# A lower bound for every wave function made of electron pairs in fixed orbitals: one C=C bond and two C–F σ bonds of tetrafluoroethylene with its F1–C2–C4–F5 dihedral at 0°

Tetrafluoroethylene (C₂F₄, SMILES FC(F)=C(F)F, with its heavy atoms numbered from the left), with its F1–C2–C4–F5 dihedral at 0°. Bond lengths in Å: C2–F3, C4–F5 1.32; C2–C4 1.33. We keep 8 electrons in 8 localized RHF/6-31G orbitals, and freeze the other 40. Filled in the mean field: 1 = σ(C2–F3), 2 = σ(C4–F5), 3 = σ(C2–C4), 4 = π(C2–C4). Empty: 5 = π*(C2–C4), 6 = σ*(C2–F3), 7 = σ*(C4–F5), 8 = σ*(C2–C4). Only h_pp and the Coulomb and exchange integrals are kept, as no others matter below.

H = Σ h_pq E_pq + ½ Σ (pq|rs) (E_pq E_rs − δ_qr E_ps), where E_pq = a†_p↑ a_q↑ + a†_p↓ a_q↓. It is defined by these rounded integrals, in millihartree, with h_pq = h_qp and (pq|rs) = (qp|rs) = (rs|pq). Any others are zero.
h11 = −4100, h22 = −4100, h33 = −4437, h44 = −3512, h55 = −3177, h66 = −2953, h77 = −2953, h88 = −3097
(11|11) = 905, (11|22) = 204, (11|33) = 395, (11|44) = 371, (11|55) = 389, (11|66) = 742, (11|77) = 228, (11|88) = 410, (22|22) = 905, (22|33) = 395, (22|44) = 371, (22|55) = 389, (22|66) = 228, (22|77) = 742, (22|88) = 410, (33|33) = 770, (33|44) = 547, (33|55) = 517, (33|66) = 451, (33|77) = 451, (33|88) = 691, (44|44) = 493, (44|55) = 480, (44|66) = 405, (44|77) = 405, (44|88) = 528, (55|55) = 488, (55|66) = 420, (55|77) = 420, (55|88) = 522, (66|66) = 687, (66|77) = 252, (66|88) = 463, (77|77) = 687, (77|88) = 463, (88|88) = 673
(12|12) = 1, (13|13) = 9, (14|14) = 11, (15|15) = 13, (16|16) = 193, (17|17) = 2, (18|18) = 12, (23|23) = 9, (24|24) = 11, (25|25) = 13, (26|26) = 2, (27|27) = 193, (28|28) = 12, (34|34) = 75, (35|35) = 27, (36|36) = 26, (37|37) = 26, (38|38) = 145, (45|45) = 146, (46|46) = 19, (47|47) = 19, (48|48) = 32, (56|56) = 25, (57|57) = 25, (58|58) = 41, (67|67) = 2, (68|68) = 28, (78|78) = 28

Proved bounds are rounded outwards, the gaps between them come from the printed numbers, and a number after “at most” is rounded up. Means, estimates and other approximate numbers below are rounded one at a time, so a list of them can miss its exact total in the last digit, and one that shows as zero may just be small.

Let E be the lowest energy of 8 electrons among states in which each of these orbitals is either empty or doubly occupied (seniority zero). They include perfect pairing, the antisymmetrized geminal power and pair coupled cluster in these orbitals, so a lower bound on E limits the expectation value of H in any of those wave functions.

## Pairs as hard-core bosons

Let b_p = a_p↓ a_p↑ and N_p = b_p†b_p, which is 0 or 1. The b of different orbitals commute, and b_p b_p† = 1 − N_p. On these states
H = Σ_p (2 h_pp + (pp|pp)) N_p + Σ_{p<q} (4 (pp|qq) − 2 K_pq) N_p N_q + Σ_{p<q} K_pq (b_p†b_q + b_q†b_p),
with K_pq = (pq|pq). Count departures from the mean-field state Φ by x_i = 1 − N_i for its filled orbitals and x_a = N_a for its empty ones. Then the first two sums are
D = −20325 + 3457 x1 + 3457 x2 + 2942 x3 + 1569 x4 + 836 x5 + 1605 x6 + 1605 x7 + 2233 x8 + 814 x1x2 + 1562 x1x3 + 1462 x1x4 − 1530 x1x5 − 2582 x1x6 − 908 x1x7 − 1616 x1x8 + 1562 x2x3 + 1462 x2x4 − 1530 x2x5 − 908 x2x6 − 2582 x2x7 − 1616 x2x8 + 2038 x3x4 − 2014 x3x5 − 1752 x3x6 − 1752 x3x7 − 2474 x3x8 − 1628 x4x5 − 1582 x4x6 − 1582 x4x7 − 2048 x4x8 + 1630 x5x6 + 1630 x5x7 + 2006 x5x8 + 1004 x6x7 + 1796 x6x8 + 1796 x7x8

## A trial state

Moving a pair from i to a raises D by some Δ. If that were the only excitation, it would have the amplitude −t, with t = K/(Δ/2 + √(Δ²/4 + K²)), and would lower the energy by K t. These are the main ones. Of the 16 excitations with a nonzero K, we keep only the ten with the largest t.

| i → a | K | Δ | t | K t |
| --- | --- | --- | --- | --- |
| 1 → 6 | 193 | 2480 | 0.077 | 14.9 |
| 2 → 7 | 193 | 2480 | 0.077 | 14.9 |
| 3 → 5 | 27 | 1764 | 0.015 | 0.4 |
| 3 → 6 | 26 | 2795 | 0.009 | 0.2 |
| 3 → 7 | 26 | 2795 | 0.009 | 0.2 |
| 3 → 8 | 145 | 2701 | 0.054 | 7.8 |
| 4 → 5 | 146 | 777 | 0.1817 | 26.5 |
| 4 → 6 | 19 | 1592 | 0.012 | 0.2 |
| 4 → 7 | 19 | 1592 | 0.012 | 0.2 |
| 4 → 8 | 32 | 1754 | 0.018 | 0.6 |

Tuning the amplitudes numerically for the lowest energy gives
ψ = exp(−0.08 b6†b1 − 0.08 b7†b2 − 0.01 b5†b3 − 0.01 b6†b3 − 0.01 b7†b3 − 0.05 b8†b3 − 0.18 b5†b4 − 0.01 b6†b4 − 0.01 b7†b4 − 0.01 b8†b4) Φ.
Summing exactly over its 41 configurations gives ⟨x⟩ ≈ (0.006, 0.006, 0.003, 0.032, 0.031, 0.007, 0.007, 0.003). D has the mean −20261.15 and the hops −128.78, both rounded up, so E ≤ −20389.9.

## A nearly linear bound on D

The squares will need a positive multiple of each x, so first get rid of most of D's products. They are large, but they are nearly those of the square of the total charge. With y_i = −x_i and y_a = x_a, the sum Σ y is zero, so we may subtract (Σ λ_p y_p)(Σ y). That takes λ_p + λ_q from the coefficient of each y_p y_q, and λ_p from that of x_p, as x² = x. If every y_p y_q had the same coefficient, taking each λ to be half of it would remove them all. In general we tune the λ numerically for the best final bound, together with the bounds on the products that remain. That tuning allows the square of any combination of the b, or of the b†, and not only the simpler squares in the next section. Tuning the λ, with general squares and nothing rounded, reaches a lower bound of about −20393.8 (computed, not proved). With
λ = (407, 407, 1155, 1055, 1103, 527, 527, 1209),
D = −20325 + 3050 x1 + 3050 x2 + 1787 x3 + 514 x4 − 267 x5 + 1078 x6 + 1078 x7 + 1024 x8 − 20 x1x5 − 1648 x1x6 + 26 x1x7 − 20 x2x5 + 26 x2x6 − 1648 x2x7 − 172 x3x4 + 244 x3x5 − 70 x3x6 − 70 x3x7 − 110 x3x8 + 530 x4x5 + 216 x4x8 − 306 x5x8 − 50 x6x7 + 60 x6x8 + 60 x7x8
Keep each positive product k_ia x_i x_a whose filled and empty orbitals are joined by a hop, and drop the other positive products. Bound each negative one by its own x, using x_p (1 − x_q) ≥ 0:
−20 x1x5 ≥ −20 x1, −1648 x1x6 ≥ −1648 x1, −20 x2x5 ≥ −20 x2, −1648 x2x7 ≥ −1648 x2, −172 x3x4 ≥ −172 x3, −70 x3x6 ≥ −70 x3, −70 x3x7 ≥ −70 x3, −110 x3x8 ≥ −59 x3 − 51 x8, −306 x5x8 ≥ −306 x8, −50 x6x7 ≥ −25 x6 − 25 x7
That leaves
D ≥ −20325 + 1382 x1 + 1382 x2 + 1416 x3 + 514 x4 − 267 x5 + 1053 x6 + 1053 x7 + 667 x8 + 26 x1x7 + 26 x2x6 + 244 x3x5 + 530 x4x5 + 216 x4x8

## Squares that vanish to first order

To first order in its amplitudes, a state like ψ is annihilated by B_i = b_i† + Σ_a t_ia b_a† and by B_a = b_a + Σ_i t_ia b_i. Subtract Σ z_p B_p†B_p from H. Subtract the square of b_i†b_a + t_ia too, with the weight k_ia, which uses up a kept product and costs k_ia t_ia². That removes the hop between i and a exactly if t_ia = K_ia/(z_i + z_a + k_ia). The squares of the B also contain z_p x_p + r_p (1 − x_p), where r_p = Σ_q z_q t_pq², which we round up, and the r are what lowers the bound. A hop c between two filled or two empty orbitals becomes a square when |c| (x_p + x_q) is added, so that is taken from the x too. The z should be as large as all this allows. Subtracting μ Σ y trades the filled orbitals' coefficients against the empty ones'. The numerically tuned value μ = −388 leaves room for
z = (985, 985, 946, 38, 37, 1395, 1395, 967)
B1 = b1† + (13/1022) b5† + (193/2380) b6† + (2/2406) b7† + (12/1952) b8†
B2 = b2† + (13/1022) b5† + (2/2406) b6† + (193/2380) b7† + (12/1952) b8†
B3 = b3† + (27/1227) b5† + (26/2341) b6† + (26/2341) b7† + (145/1913) b8†
B4 = b4† + (146/605) b5† + (19/1433) b6† + (19/1433) b7† + (32/1221) b8†
B5 = b5 + (13/1022) b1 + (13/1022) b2 + (27/1227) b3 + (146/605) b4
B6 = b6 + (193/2380) b1 + (2/2406) b2 + (26/2341) b3 + (19/1433) b4
B7 = b7 + (2/2406) b1 + (193/2380) b2 + (26/2341) b3 + (19/1433) b4
B8 = b8 + (12/1952) b1 + (12/1952) b2 + (145/1913) b3 + (32/1221) b4

The squares' cross terms also change the hops between two filled or two empty orbitals, to c = K_pq − Σ_s z_s t_ps t_qs. The table below adds up their unrounded sizes for each orbital, and rounds up. The c are about
0.8 for 1–2, 7.3 for 1–3, 9.2 for 1–4, 7.3 for 2–3, 9.2 for 2–4, 72.5 for 3–4, 23.6 for 5–6, 23.6 for 5–7, 39.0 for 5–8, 1.7 for 6–7, 26.7 for 6–8, 26.7 for 7–8

| orbital | coefficient of x, with μ | z | r | sizes of its leftover hops | what is left |
| --- | --- | --- | --- | --- | --- |
| 1 | 994 | 985 | 9.22 | 17.3 | 0.92 |
| 2 | 994 | 985 | 9.22 | 17.3 | 0.92 |
| 3 | 1028 | 946 | 5.92 | 87.1 | 0.82 |
| 4 | 126 | 38 | 3.31 | 91 | 0.31 |
| 5 | 121 | 37 | 2.99 | 86.3 | 0.69 |
| 6 | 1441 | 1395 | 6.61 | 52.1 | 0.51 |
| 7 | 1441 | 1395 | 6.61 | 52.1 | 0.51 |
| 8 | 1055 | 967 | 5.54 | 92.5 | 1.04 |

No leftover is negative. The terms k t² add up to at most 31.14. Hence E ≥ −20325 − 9.22 − 9.22 − 5.92 − 3.31 − 2.99 − 6.61 − 6.61 − 5.54 − 31.14 = −20405.56.

The lower bound is at most 15.7 below the upper bound. Evaluating each nonnegative part in ψ shows where that slack lies.

| part | slack |
| --- | --- |
| the squares for the filled orbitals | 1.3 |
| the squares for the empty orbitals | 1.2 |
| the squares for the leftover hops | 7.8 |
| the squares of the b_i†b_a + t | 3.0 |
| the products that were dropped or bounded | 2.2 |
| the leftover terms in x, and rounding | 0.1 |
| rounding of the total and of the rows above | 0.1 |

## Putting the other hops to work

A hop K between two filled or two empty orbitals was paid for by the plain square of b_p + b_q or its adjoint, which doesn't vanish on ψ. Use the square of B_p + B_q instead. It pays for part of the main hops as well, and should win back up to about K Σ_s (t_ps + t_qs)².

| hop | K | estimated gain |
| --- | --- | --- |
| 1–2 | 1 | 0.0 |
| 1–3 | 9 | 0.1 |
| 1–4 | 11 | 0.8 |
| 2–3 | 9 | 0.1 |
| 2–4 | 11 | 0.8 |
| 3–4 | 75 | 6.1 |
| 5–6 | 25 | 1.9 |
| 5–7 | 25 | 1.9 |
| 5–8 | 41 | 3.4 |
| 6–7 | 2 | 0.0 |
| 6–8 | 28 | 0.5 |
| 7–8 | 28 | 0.5 |

Do this for 1–4, 2–4, 3–4, 5–6, 5–7, 5–8, 6–8 and 7–8, and skip any hop whose estimate is under 5% of the largest. So subtract Σ Z_pq B_p†B_q, where the matrix Z has z on its diagonal and these K off it, and is positive definite. The amplitudes must now solve Σ_j Z_ij t_ja + Σ_b t_ib Z_ba + k_ia t_ia = K_ia, and r_p = Σ t_pq Z_qs t_sp. With μ = −391, take
z = (989, 989, 1013, 122, 124, 1445, 1445, 1058)
B1 = b1† + 0.0079 b5† + 0.0791 b6† + 0.0006 b7† + 0.0045 b8†
B2 = b2† + 0.0079 b5† + 0.0006 b6† + 0.0791 b7† + 0.0045 b8†
B3 = b3† + 0.0071 b5† + 0.0095 b6† + 0.0095 b7† + 0.0691 b8†
B4 = b4† + 0.186 b5† + 0.0079 b6† + 0.0079 b7† + 0.0134 b8†
B5 = b5 + 0.0079 b1 + 0.0079 b2 + 0.0071 b3 + 0.186 b4
B6 = b6 + 0.0791 b1 + 0.0006 b2 + 0.0095 b3 + 0.0079 b4
B7 = b7 + 0.0006 b1 + 0.0791 b2 + 0.0095 b3 + 0.0079 b4
B8 = b8 + 0.0045 b1 + 0.0045 b2 + 0.0691 b3 + 0.0134 b4

The squares' cross terms also change the hops between two filled or two empty orbitals, to c = K_pq − Z_pq − Σ t_ps Z_su t_uq. The table below adds up their unrounded sizes for each orbital, and rounds up. The c are about
0.8 for 1–2, 7.4 for 1–3, −1.6 for 1–4, 7.4 for 2–3, −1.6 for 2–4, −2.0 for 3–4, −1.2 for 5–6, −1.2 for 5–7, −1.9 for 5–8, 1.8 for 6–7, −1.1 for 6–8, −1.1 for 7–8

| orbital | coefficient of x, with μ | z | r | sizes of its leftover hops | what is left |
| --- | --- | --- | --- | --- | --- |
| 1 | 991 | 989 | 9.13 | 9.8 | 1.33 |
| 2 | 991 | 989 | 9.13 | 9.8 | 1.33 |
| 3 | 1025 | 1013 | 5.44 | 16.8 | 0.64 |
| 4 | 123 | 122 | 5.03 | 5.3 | 0.73 |
| 5 | 124 | 124 | 4.66 | 4.3 | 0.36 |
| 6 | 1444 | 1445 | 6.32 | 4.1 | 1.22 |
| 7 | 1444 | 1445 | 6.32 | 4.1 | 1.22 |
| 8 | 1058 | 1058 | 5.05 | 4.1 | 0.95 |

No leftover is negative. Rounding the amplitudes leaves hops between filled and empty orbitals whose sizes add up to at most 0.88. The terms k t² add up to at most 18.39. Hence E ≥ −20325 − 9.13 − 9.13 − 5.44 − 5.03 − 4.66 − 6.32 − 6.32 − 5.05 − 0.88 − 18.39 = −20395.35.

The lower bound is at most 5.5 below the upper bound. Evaluating each nonnegative part in ψ shows where that slack lies.

| part | slack |
| --- | --- |
| the squares for the filled orbitals | 0.6 |
| the squares for the empty orbitals | 0.5 |
| the squares for the leftover hops | 0.5 |
| the squares of the b_i†b_a + t | 0.6 |
| the products that were dropped or bounded | 2.2 |
| the leftover terms in x, and rounding | 1.0 |
| rounding of the total and of the rows above | 0.1 |

## Testing a natural-orbital functional

Piris's functional PNOF7 prescribes the means of x_p x_q and b_p†b_q directly, without a wave function. Pair the orbitals as 1–6, 2–7, 3–8 and 4–5, and let φ_p = √(⟨x_p⟩(1 − ⟨x_p⟩)). The two orbitals of a pair are excited together, with ⟨b_i†b_a⟩ = −φ_i. Orbitals of different pairs are excited independently, and yet have ⟨b_p†b_q⟩ = −φ_p φ_q. With ⟨x⟩ = 0.007, 0.007, 0.005 and 0.042 for the pairs, which is near its minimum, and 0 for any other orbital, its energy is about −20398.9. That is below the bound, so no paired state has these means, and some part of the proof must be negative for them.

| part | value for PNOF7 |
| --- | --- |
| the squares for the filled orbitals | −4.5 |
| the squares for the empty orbitals | −5.5 |
| the squares for the leftover hops | 0.8 |
| the squares of the b_i†b_a + t | 1.1 |
| the products that were dropped or bounded | 3.6 |
| the leftover terms in x, and rounding | 1.0 |
| rounding of the total and of the rows above | −0.1 |

## Result

So, rounding outwards, −20395.4 ≤ E ≤ −20389.9 is proved for this Hamiltonian. The window is 5.5 millihartree wide, against the 64.9 by which the upper bound lies below the mean-field determinant. Diagonalizing in floating point gives E ≈ −20390.2, which isn't part of the proof.

# The same method for one C=C bond and two C–F σ bonds of tetrafluoroethylene with its F1–C2–C4–F5 dihedral at 55°

Tetrafluoroethylene (C₂F₄, SMILES FC(F)=C(F)F, with its heavy atoms numbered from the left), turned about its C2–C4 bond so that the dihedral F1–C2–C4–F5 is 55° (from 0°). Bond lengths in Å: C2–F3, C4–F5 1.32; C2–C4 1.33. We keep 8 electrons in 8 localized RHF/6-31G orbitals, and freeze the other 40. Filled in the mean field: 1 = σ(C2–F3), 2 = σ(C4–F5), 3 = σ(C2–C4), 4 = π(C2–C4). Empty: 5 = π*(C2–C4), 6 = σ*(C2–F3), 7 = σ*(C4–F5), 8 = σ*(C2–C4). Only h_pp and the Coulomb and exchange integrals are kept, as no others matter below.

H = Σ h_pq E_pq + ½ Σ (pq|rs) (E_pq E_rs − δ_qr E_ps), where E_pq = a†_p↑ a_q↑ + a†_p↓ a_q↓. It is defined by these rounded integrals, in millihartree, with h_pq = h_qp and (pq|rs) = (qp|rs) = (rs|pq). Any others are zero.
h11 = −4097, h22 = −4097, h33 = −4434, h44 = −3505, h55 = −3157, h66 = −2961, h77 = −2961, h88 = −3094
(11|11) = 905, (11|22) = 207, (11|33) = 393, (11|44) = 371, (11|55) = 390, (11|66) = 737, (11|77) = 229, (11|88) = 408, (22|22) = 905, (22|33) = 393, (22|44) = 371, (22|55) = 390, (22|66) = 229, (22|77) = 737, (22|88) = 408, (33|33) = 771, (33|44) = 548, (33|55) = 517, (33|66) = 451, (33|77) = 451, (33|88) = 691, (44|44) = 493, (44|55) = 479, (44|66) = 406, (44|77) = 406, (44|88) = 529, (55|55) = 486, (55|66) = 420, (55|77) = 420, (55|88) = 522, (66|66) = 683, (66|77) = 252, (66|88) = 462, (77|77) = 683, (77|88) = 462, (88|88) = 673
(13|13) = 9, (14|14) = 11, (15|15) = 13, (16|16) = 192, (17|17) = 2, (18|18) = 12, (23|23) = 9, (24|24) = 11, (25|25) = 13, (26|26) = 2, (27|27) = 192, (28|28) = 12, (34|34) = 73, (35|35) = 28, (36|36) = 26, (37|37) = 26, (38|38) = 145, (45|45) = 143, (46|46) = 19, (47|47) = 19, (48|48) = 33, (56|56) = 25, (57|57) = 25, (58|58) = 41, (67|67) = 2, (68|68) = 28, (78|78) = 28

Let E be the lowest energy of 8 electrons among states in which each of these orbitals is either empty or doubly occupied (seniority zero).

## Pairs as hard-core bosons

On these states
H = Σ_p (2 h_pp + (pp|pp)) N_p + Σ_{p<q} (4 (pp|qq) − 2 K_pq) N_p N_q + Σ_{p<q} K_pq (b_p†b_q + b_q†b_p),
with K_pq = (pq|pq). Count departures from the mean-field state Φ by x_i = 1 − N_i for its filled orbitals and x_a = N_a for its empty ones. Then the first two sums are
D = −20286 + 3445 x1 + 3445 x2 + 2943 x3 + 1547 x4 + 882 x5 + 1575 x6 + 1575 x7 + 2225 x8 + 828 x1x2 + 1554 x1x3 + 1462 x1x4 − 1534 x1x5 − 2564 x1x6 − 912 x1x7 − 1608 x1x8 + 1554 x2x3 + 1462 x2x4 − 1534 x2x5 − 912 x2x6 − 2564 x2x7 − 1608 x2x8 + 2046 x3x4 − 2012 x3x5 − 1752 x3x6 − 1752 x3x7 − 2474 x3x8 − 1630 x4x5 − 1586 x4x6 − 1586 x4x7 − 2050 x4x8 + 1630 x5x6 + 1630 x5x7 + 2006 x5x8 + 1004 x6x7 + 1792 x6x8 + 1792 x7x8

## A trial state

Of the 16 excitations with a nonzero K, we keep only the ten with the largest t.

| i → a | K | Δ | t | K t |
| --- | --- | --- | --- | --- |
| 1 → 6 | 192 | 2456 | 0.0777 | 14.9 |
| 2 → 7 | 192 | 2456 | 0.0777 | 14.9 |
| 3 → 5 | 28 | 1813 | 0.015 | 0.4 |
| 3 → 6 | 26 | 2766 | 0.009 | 0.2 |
| 3 → 7 | 26 | 2766 | 0.009 | 0.2 |
| 3 → 8 | 145 | 2694 | 0.054 | 7.8 |
| 4 → 5 | 143 | 799 | 0.1736 | 24.8 |
| 4 → 6 | 19 | 1536 | 0.012 | 0.2 |
| 4 → 7 | 19 | 1536 | 0.012 | 0.2 |
| 4 → 8 | 33 | 1722 | 0.019 | 0.6 |

Tuning the amplitudes numerically for the lowest energy gives
ψ = exp(−0.08 b6†b1 − 0.08 b7†b2 − 0.01 b5†b3 − 0.01 b6†b3 − 0.01 b7†b3 − 0.05 b8†b3 − 0.17 b5†b4 − 0.01 b6†b4 − 0.01 b7†b4 − 0.01 b8†b4) Φ.
Summing exactly over its 41 configurations gives ⟨x⟩ ≈ (0.006, 0.006, 0.003, 0.028, 0.028, 0.007, 0.007, 0.003). D has the mean −20224.43 and the hops −124.89, both rounded up, so E ≤ −20349.3.

## A nearly linear bound on D

With y_i = −x_i and y_a = x_a, the sum Σ y is zero, so we may subtract (Σ λ_p y_p)(Σ y). Tuning the λ, with general squares and nothing rounded, reaches a lower bound of about −20353.1 (computed, not proved). With
λ = (414, 414, 1140, 1048, 1092, 538, 538, 1194),
D = −20286 + 3031 x1 + 3031 x2 + 1803 x3 + 499 x4 − 210 x5 + 1037 x6 + 1037 x7 + 1031 x8 − 28 x1x5 − 1612 x1x6 + 40 x1x7 − 28 x2x5 + 40 x2x6 − 1612 x2x7 − 142 x3x4 + 220 x3x5 − 74 x3x6 − 74 x3x7 − 140 x3x8 + 510 x4x5 + 192 x4x8 − 280 x5x8 − 72 x6x7 + 60 x6x8 + 60 x7x8
Keep each positive product k_ia x_i x_a whose filled and empty orbitals are joined by a hop, and drop the other positive products. Bound each negative one by its own x, using x_p (1 − x_q) ≥ 0:
−28 x1x5 ≥ −28 x1, −1612 x1x6 ≥ −1612 x1, −28 x2x5 ≥ −28 x2, −1612 x2x7 ≥ −1612 x2, −142 x3x4 ≥ −142 x3, −74 x3x6 ≥ −74 x3, −74 x3x7 ≥ −74 x3, −140 x3x8 ≥ −101 x3 − 39 x8, −280 x5x8 ≥ −280 x8, −72 x6x7 ≥ −36 x6 − 36 x7
That leaves
D ≥ −20286 + 1391 x1 + 1391 x2 + 1412 x3 + 499 x4 − 210 x5 + 1001 x6 + 1001 x7 + 712 x8 + 40 x1x7 + 40 x2x6 + 220 x3x5 + 510 x4x5 + 192 x4x8

## Squares that vanish to first order

Subtract Σ z_p B_p†B_p from H. Subtract the square of b_i†b_a + t_ia too, with the weight k_ia, which uses up a kept product and costs k_ia t_ia². That removes the hop between i and a exactly if t_ia = K_ia/(z_i + z_a + k_ia). The numerically tuned value μ = −353 leaves room for
z = (1029, 1029, 979, 61, 60, 1308, 1308, 977)
B1 = b1† + (13/1089) b5† + (192/2337) b6† + (2/2377) b7† + (12/2006) b8†
B2 = b2† + (13/1089) b5† + (2/2377) b6† + (192/2337) b7† + (12/2006) b8†
B3 = b3† + (28/1259) b5† + (26/2287) b6† + (26/2287) b7† + (145/1956) b8†
B4 = b4† + (143/631) b5† + (19/1369) b6† + (19/1369) b7† + (33/1230) b8†
B5 = b5 + (13/1089) b1 + (13/1089) b2 + (28/1259) b3 + (143/631) b4
B6 = b6 + (192/2337) b1 + (2/2377) b2 + (26/2287) b3 + (19/1369) b4
B7 = b7 + (2/2377) b1 + (192/2337) b2 + (26/2287) b3 + (19/1369) b4
B8 = b8 + (12/2006) b1 + (12/2006) b2 + (145/1956) b3 + (33/1230) b4

The squares' cross terms also change the hops between two filled or two empty orbitals, to c = K_pq − Σ_s z_s t_ps t_qs. The table below adds up their unrounded sizes for each orbital, and rounds up. The c are about
−0.2 for 1–2, 7.3 for 1–3, 9.2 for 1–4, 7.3 for 2–3, 9.2 for 2–4, 70.3 for 3–4, 23.5 for 5–6, 23.5 for 5–7, 38.9 for 5–8, 1.7 for 6–7, 26.6 for 6–8, 26.6 for 7–8

| orbital | coefficient of x, with μ | z | r | sizes of its leftover hops | what is left |
| --- | --- | --- | --- | --- | --- |
| 1 | 1038 | 1029 | 8.88 | 16.8 | 1.08 |
| 2 | 1038 | 1029 | 8.88 | 16.8 | 1.08 |
| 3 | 1059 | 979 | 5.74 | 85 | 0.74 |
| 4 | 146 | 61 | 4.29 | 88.7 | 0.59 |
| 5 | 143 | 60 | 3.92 | 86 | 0.92 |
| 6 | 1354 | 1308 | 7.09 | 52 | 1.09 |
| 7 | 1354 | 1308 | 7.09 | 52 | 1.09 |
| 8 | 1065 | 977 | 5.5 | 92.2 | 1.3 |

No leftover is negative. The terms k t² add up to at most 26.44. Hence E ≥ −20286 − 8.88 − 8.88 − 5.74 − 4.29 − 3.92 − 7.09 − 7.09 − 5.5 − 26.44 = −20363.83.

The lower bound is at most 14.6 below the upper bound.

| part | slack |
| --- | --- |
| the squares for the filled orbitals | 1.3 |
| the squares for the empty orbitals | 1.2 |
| the squares for the leftover hops | 7.1 |
| the squares of the b_i†b_a + t | 2.5 |
| the products that were dropped or bounded | 2.3 |
| the leftover terms in x, and rounding | 0.1 |
| rounding of the total and of the rows above | 0.1 |

## Putting the other hops to work

A hop K between two filled or two empty orbitals was paid for by the plain square of b_p + b_q or its adjoint, which doesn't vanish on ψ. Use the square of B_p + B_q instead.

| hop | K | estimated gain |
| --- | --- | --- |
| 1–3 | 9 | 0.1 |
| 1–4 | 11 | 0.7 |
| 2–3 | 9 | 0.1 |
| 2–4 | 11 | 0.7 |
| 3–4 | 73 | 5.4 |
| 5–6 | 25 | 1.7 |
| 5–7 | 25 | 1.7 |
| 5–8 | 41 | 3.0 |
| 6–7 | 2 | 0.0 |
| 6–8 | 28 | 0.5 |
| 7–8 | 28 | 0.5 |

Do this for 1–4, 2–4, 3–4, 5–6, 5–7, 5–8, 6–8 and 7–8, and skip any hop whose estimate is under 5% of the largest. So subtract Σ Z_pq B_p†B_q, where the matrix Z has z on its diagonal and these K off it, and is positive definite. The amplitudes must now solve Σ_j Z_ij t_ja + Σ_b t_ib Z_ba + k_ia t_ia = K_ia, and r_p = Σ t_pq Z_qs t_sp. With μ = −355, take
z = (1035, 1035, 1044, 143, 145, 1358, 1358, 1067)
B1 = b1† + 0.0075 b5† + 0.0801 b6† + 0.0007 b7† + 0.0044 b8†
B2 = b2† + 0.0075 b5† + 0.0007 b6† + 0.0801 b7† + 0.0044 b8†
B3 = b3† + 0.0084 b5† + 0.0097 b6† + 0.0097 b7† + 0.0678 b8†
B4 = b4† + 0.177 b5† + 0.0084 b6† + 0.0084 b7† + 0.0144 b8†
B5 = b5 + 0.0075 b1 + 0.0075 b2 + 0.0084 b3 + 0.177 b4
B6 = b6 + 0.0801 b1 + 0.0007 b2 + 0.0097 b3 + 0.0084 b4
B7 = b7 + 0.0007 b1 + 0.0801 b2 + 0.0097 b3 + 0.0084 b4
B8 = b8 + 0.0044 b1 + 0.0044 b2 + 0.0678 b3 + 0.0144 b4

The squares' cross terms also change the hops between two filled or two empty orbitals, to c = K_pq − Z_pq − Σ t_ps Z_su t_uq. The table below adds up their unrounded sizes for each orbital, and rounds up. The c are about
−0.2 for 1–2, 7.4 for 1–3, −1.6 for 1–4, 7.4 for 2–3, −1.6 for 2–4, −2.1 for 3–4, −1.2 for 5–6, −1.2 for 5–7, −1.9 for 5–8, 1.7 for 6–7, −1.1 for 6–8, −1.1 for 7–8

| orbital | coefficient of x, with μ | z | r | sizes of its leftover hops | what is left |
| --- | --- | --- | --- | --- | --- |
| 1 | 1036 | 1035 | 8.8 | 9.3 | 0.5 |
| 2 | 1036 | 1035 | 8.8 | 9.3 | 0.5 |
| 3 | 1057 | 1044 | 5.3 | 17 | 1.3 |
| 4 | 144 | 143 | 5.33 | 5.4 | 0.93 |
| 5 | 145 | 145 | 4.95 | 4.4 | 0.55 |
| 6 | 1356 | 1358 | 6.78 | 4.2 | 0.58 |
| 7 | 1356 | 1358 | 6.78 | 4.2 | 0.58 |
| 8 | 1067 | 1067 | 5.02 | 4.3 | 0.72 |

No leftover is negative. Rounding the amplitudes leaves hops between filled and empty orbitals whose sizes add up to at most 0.7. The terms k t² add up to at most 16.04. Hence E ≥ −20286 − 8.8 − 8.8 − 5.3 − 5.33 − 4.95 − 6.78 − 6.78 − 5.02 − 0.7 − 16.04 = −20354.5.

The lower bound is at most 5.2 below the upper bound.

| part | slack |
| --- | --- |
| the squares for the filled orbitals | 0.5 |
| the squares for the empty orbitals | 0.5 |
| the squares for the leftover hops | 0.5 |
| the squares of the b_i†b_a + t | 0.5 |
| the products that were dropped or bounded | 2.3 |
| the leftover terms in x, and rounding | 0.9 |

## Testing a natural-orbital functional

Piris's functional PNOF7 prescribes the means of x_p x_q and b_p†b_q directly, without a wave function. Pair the orbitals as 1–6, 2–7, 3–8 and 4–5, and let φ_p = √(⟨x_p⟩(1 − ⟨x_p⟩)). With ⟨x⟩ = 0.007, 0.007, 0.005 and 0.039 for the pairs, which is near its minimum, and 0 for any other orbital, its energy is about −20357.9. That is below the bound, so no paired state has these means, and some part of the proof must be negative for them.

| part | value for PNOF7 |
| --- | --- |
| the squares for the filled orbitals | −4.3 |
| the squares for the empty orbitals | −5.4 |
| the squares for the leftover hops | 0.8 |
| the squares of the b_i†b_a + t | 0.9 |
| the products that were dropped or bounded | 3.6 |
| the leftover terms in x, and rounding | 0.9 |
| rounding of the total and of the rows above | 0.1 |

## Result

So −20354.5 ≤ E ≤ −20349.3 is proved for this Hamiltonian. The window is 5.2 millihartree wide, against the 63.3 by which the upper bound lies below the mean-field determinant. Diagonalizing in floating point gives E ≈ −20349.5, which isn't part of the proof.